Slowest relaxation of a stirred mixture of 3 species

N particles react by
2A ⇌ B + C, k = 1 forward, 1 back
A + C ⇌ 2B, k = 1 forward, 1 back
A + C ⇌ B + C, k = 1 forward, 1 back
2B ⇌ 2C, k = 1 forward, 1 back
at rates k·nn′/N, or k·n(n − 1)/N for like reactants. Bound the master equation's least nonzero decay rate Δ, over all compositions, as N → ∞.

All bounds are rounded outwards (lower ones down, upper ones up). The percentage width comes from the printed bounds.

Write dp/dt = −Hp/N. Detailed balance holds at A:B:C = 1:1:1, so H is similar to a sum of positive terms hᵢⱼ, one for each pair of particles. Two particles: H = [[2,0,0,−1,0], [0,2,−2,−1,0], [0,−1,4,0,−2], [−2,−1,0,2,0], [0,0,−2,0,2]] on AA,AC,BB,BC,CC; and H = 0 on any other pair. So a pair term has norm at most 5.682.

Upper bounds. The fractions obey a′ = −2a² − 2ac + b² + 3bc, b′ = a² + 3ac − 4b² − 2bc + 2c², c′ = a² − ac + 3b² − bc − 2c². Near an equilibrium, linear observables are eigenfunctions up to an error of order 1/√N, so each nonzero eigenvalue x of the linearized dynamics is at least Δ. Its matrix is minus the Jacobian. For example, by composition A:B:C,
1:1:1 has [[6,−5,−1], [−5,10,−5], [−1,−5,6]]/3, x(3x − 7)(x − 5) = 0, so Δ ≤ 7/3.

Lower bounds. H² sums products of pair terms that coincide (≥ 0), share one particle (T) or are disjoint (R ≥ 0). If T + tR ≥ κH for n particles and some fixed t, averaging over the n-subsets of N particles gives T + tR(n − 3)/(N − 3) ≥ κH(N − 2)/(n − 2). For large N the left side is at most H², so Δ ≥ κ/(n − 2). For n = 3, κ is the least generalized eigenvalue away from the zero mode. On the class of connected states on which H acts:
AAA,AAB,AAC,ABB,ABC,ACC,BBB,BBC,BCC,CCC: H = [[6,0,0,0,−1,0,0,0,0,0], [0,2,0,0,0,0,0,−2,0,0], [0,0,6,−2,−1,0,0,0,−2,0], [0,0,−2,4,0,−2,0,0,0,0], [−6,0,−2,0,4,0,−6,−2,0,0], [0,0,0,−2,0,6,0,−2,−2,0], [0,0,0,0,−1,0,12,0,−2,0], [0,−2,0,0,−1,−2,0,8,0,−6], [0,0,−2,0,0,−2,−6,0,6,0], [0,0,0,0,0,0,0,−2,0,6]], T = [[24,0,0,0,−6,0,6,2,0,0], [0,2,0,0,1,4,0,−12,0,12], [0,0,26,−8,−6,2,18,2,−16,0], [0,0,−8,2,1,−8,0,4,8,0], [−36,2,−12,2,18,4,−60,−16,12,12], [0,4,2,−8,2,26,12,−16,−16,0], [6,0,6,0,−10,4,96,0,−24,0], [6,−12,2,4,−8,−16,0,50,2,−48], [0,0,−16,8,6,−16,−72,2,34,0], [0,4,0,0,2,0,0,−16,0,24]], (κ − 4)(51κ⁸ − 1262κ⁷ + 11314κ⁶ − 42762κ⁵ + 46290κ⁴ + 85830κ³ − 165365κ² + 12976κ + 19472) = 0, κ = −1.457
That proves nothing.

Lower bounds on Δ as n grows. Knabe's version uses only the n-particle gap ε and the pair term's norm, and the other columns are κ/(n − 2):
n | largest matrix | gap ε of H ≥ | Knabe (ε − 5.682)/(n − 2) | t = 0 | t = 1 | t = 100 | seconds
3 | 10 | 1.291 | none | fails (≈ −1.5) | fails (≈ −1.5) | fails (≈ −1.5) | 0.01
4 | 15 | 3.694 | none | fails (≈ −0.54) | 0.400 | 2.08 | 0.02
5 | 21 | 6.651 | 0.323 | 0.213 | 1.35 | 2.319 | 0.02
7 | 36 | 13.49 | 1.5616 | 0.854 | 1.94 | 2.3267 | 0.02
10 | 66 | 20.53 | 1.856 | 1.14 | 2.10 | 2.3295 | 0.03
15 | 136 | 32.22 | 2.04 | 1.29 | 2.19 | 2.3311 | 0.08
25 | 351 | 55.57 | 2.16 | 1.39 | 2.257 | 2.3321 | 0.5

So 2.3321 ≤ Δ ≤ 7/3, a width of 0.053% of the upper bound. A worst state (uncertified) at n = 25, t = 100 has mean composition 34:32:34%, against 33:33:33% (100% in all before rounding) for the best equilibrium above.